Temple's inequality by Wick ordering in two dimensions

(a) A particle in two dimensions has H = −∇² + V with V = x⁴/4 + 2x²y² + y⁴/4 + 4x² + xy/10 + 4y² (ħ²/2m = 1). E₀ is its lowest energy. Enclose E₀ from the mean and variance of H in a Gaussian.
(b) As in (a), with V = x⁴/4 + 2x²y² + y⁴/2 + 4x² + xy/10 + 4y².
(c) As in (a), with V = x⁴/4 + 2x²y² + 2y⁴ + 4x² + xy/10 + 4y².

Bounds are rounded outwards (lower ones down, upper ones up), and energy variances are rounded up. Gaps and percentages come from the rounded numbers as printed.

(a) The ground state is unchanged by every reversal of coordinates that keeps V; let E₁ be the next such level. With V₀ = 4x² + 4y²,
  V − V₀ = x⁴/4 + y⁴/4 + 2(xy + 1/40)² − 1/800
V₀'s first such excited state is the one that grows as x² times its Gaussian, at 2 + 2 + 4 + 4 = 12, so E₁ ≥ 12 − 1/800 > 119/10 = ρ. If E₁ ≥ ρ, then (H − E₀)(H − ρ) ≥ 0, so a state of mean energy η < ρ and variance σ² gives Temple's bounds η − σ²/(ρ − η) ≤ E₀ ≤ η.

If a Gaussian φ² gives x the variance α, the Wick powers :x²: = x² − α, :x³: = x³ − 3αx and :x⁴: = x⁴ − 6αx² + 3α² are orthogonal, with ⟨(:xⁿ:)²⟩ = n!αⁿ. Mixed powers are their products. In them, the constant term of Hφ/φ is η and the rest gives σ².

Take φ = e^(−x² − y²), with variances (1/4, 1/4). Then
  Hφ/φ = x⁴/4 + 2x²y² + y⁴/4 + xy/10 + 4
    = (1/4):x⁴: + 2:x²y²: + (1/4):y⁴: + (7/8):x²: + (1/10):xy: + (7/8):y²: + 135/32
  σ² = (1/4)²(3/32) + 2²(1/64) + (1/4)²(3/32) + (7/8)²(1/8) + (1/10)²(1/16) + (7/8)²(1/8) ≤ 0.267
with 36% of that from :x²:. So η = 135/32 and E₀ ≥ 135/32 − 0.267/(119/10 − 135/32) > 4.1839.

Take φ = e^(−13x²/12 − 13y²/12), with variances (3/13, 3/13). Then
  Hφ/φ = x⁴/4 + 2x²y² + y⁴/4 − 25x²/36 + xy/10 − 25y²/36 + 13/3
    = (1/4):x⁴: + 2:x²y²: + (1/4):y⁴: + (53/468):x²: + (1/10):xy: + (53/468):y²: + 2129/507
  σ² = (1/4)²(1944/28561) + 2²(324/28561) + (1/4)²(1944/28561) + (53/468)²(18/169) + (1/10)²(9/169) + (53/468)²(18/169) ≤ 0.0572
with 79% of that from :x²y²:. So η = 2129/507 and E₀ ≥ 2129/507 − 0.0572/(119/10 − 2129/507) > 4.1917.

So 4.1917 ≤ E₀ ≤ 4.1993, a gap of 0.18% of the zero-point energy. Numerically (uncertified) E₀ ≈ 4.19623. On the same scale the lower bounds 4.1839 and 4.1917 miss it by 0.29% and 0.11%, and the upper bounds 4.2188 and 4.1993 by 0.54% and 0.073%.

(b) With V₀ = 4x² + 4y²,
  V − V₀ = x⁴/4 + y⁴/2 + 2(xy + 1/40)² − 1/800
V₀'s first such excited state is the one that grows as x² times its Gaussian, at 2 + 2 + 4 + 4 = 12, so E₁ ≥ 12 − 1/800 > 119/10 = ρ.

Take φ = e^(−x² − 5y²/4), with variances (1/4, 1/5). Then
  Hφ/φ = x⁴/4 + 2x²y² + y⁴/2 + xy/10 − 9y²/4 + 9/2
    = (1/4):x⁴: + 2:x²y²: + (1/2):y⁴: + (31/40):x²: + (1/10):xy: − (23/20):y²: + 6811/1600
  σ² = (1/4)²(3/32) + 2²(1/100) + (1/2)²(24/625) + (31/40)²(1/8) + (1/10)²(1/20) + (23/20)²(2/25) ≤ 0.237
with 45% of that from :y²:. So η = 6811/1600 and E₀ ≥ 6811/1600 − 0.237/(119/10 − 6811/1600) > 4.2258.

Take φ = e^(−9x²/8 − 9y²/8), with variances (2/9, 2/9). Then
  Hφ/φ = x⁴/4 + 2x²y² + y⁴/2 − 17x²/16 + xy/10 − 17y²/16 + 9/2
    = (1/4):x⁴: + 2:x²y²: + (1/2):y⁴: − (41/144):x²: + (1/10):xy: + (7/144):y²: + 1373/324
  σ² = (1/4)²(128/2187) + 2²(64/6561) + (1/2)²(128/2187) + (41/144)²(8/81) + (1/10)²(4/81) + (7/144)²(8/81) ≤ 0.0661
with 59% of that from :x²y²:. So η = 1373/324 and E₀ ≥ 1373/324 − 0.0661/(119/10 − 1373/324) > 4.2290.

So 4.2290 ≤ E₀ ≤ 4.2377, a gap of 0.21% of the zero-point energy. Numerically (uncertified) E₀ ≈ 4.23372. On the same scale the lower bounds 4.2258 and 4.2290 miss it by 0.19% and 0.11%, and the upper bounds 4.2569 and 4.2377 by 0.55% and 0.094%.

(c) With V₀ = 4x² + 4y²,
  V − V₀ = (1/4)(x² + 2y²)² + y⁴ + (xy + 1/20)² − 1/400
V₀'s first such excited state is the one that grows as x² times its Gaussian, at 2 + 2 + 4 + 4 = 12, so E₁ ≥ 12 − 1/400 > 119/10 = ρ.

Take φ = e^(−x² − 3y²/2), with variances (1/4, 1/6). Then
  Hφ/φ = x⁴/4 + 2x²y² + 2y⁴ + xy/10 − 5y² + 5
    = (1/4):x⁴: + 2:x²y²: + 2:y⁴: + (17/24):x²: + (1/10):xy: − (5/2):y²: + 857/192
  σ² = (1/4)²(3/32) + 2²(1/144) + 2²(1/54) + (17/24)²(1/8) + (1/10)²(1/24) + (5/2)²(1/18) ≤ 0.519
with 67% of that from :y²:. So η = 857/192 and E₀ ≥ 857/192 − 0.519/(119/10 − 857/192) > 4.3937.

Take φ = e^(−9x²/8 − 4y²/3), with variances (2/9, 3/16). Then
  Hφ/φ = x⁴/4 + 2x²y² + 2y⁴ − 17x²/16 + xy/10 − 28y²/9 + 59/12
    = (1/4):x⁴: + 2:x²y²: + 2:y⁴: − (17/48):x²: + (1/10):xy: − (5/12):y²: + 15305/3456
  σ² = (1/4)²(128/2187) + 2²(1/144) + 2²(243/8192) + (17/48)²(8/81) + (1/10)²(1/24) + (5/12)²(9/128) ≤ 0.176
with 67% of that from :y⁴:. So η = 15305/3456 and E₀ ≥ 15305/3456 − 0.176/(119/10 − 15305/3456) > 4.4049.

So 4.4049 ≤ E₀ ≤ 4.4286, a gap of 0.54% of the zero-point energy. Numerically (uncertified) E₀ ≈ 4.41928. On the same scale the lower bounds 4.3937 and 4.4049 miss it by 0.58% and 0.33%, and the upper bounds 4.4636 and 4.4286 by 1.0% and 0.21%.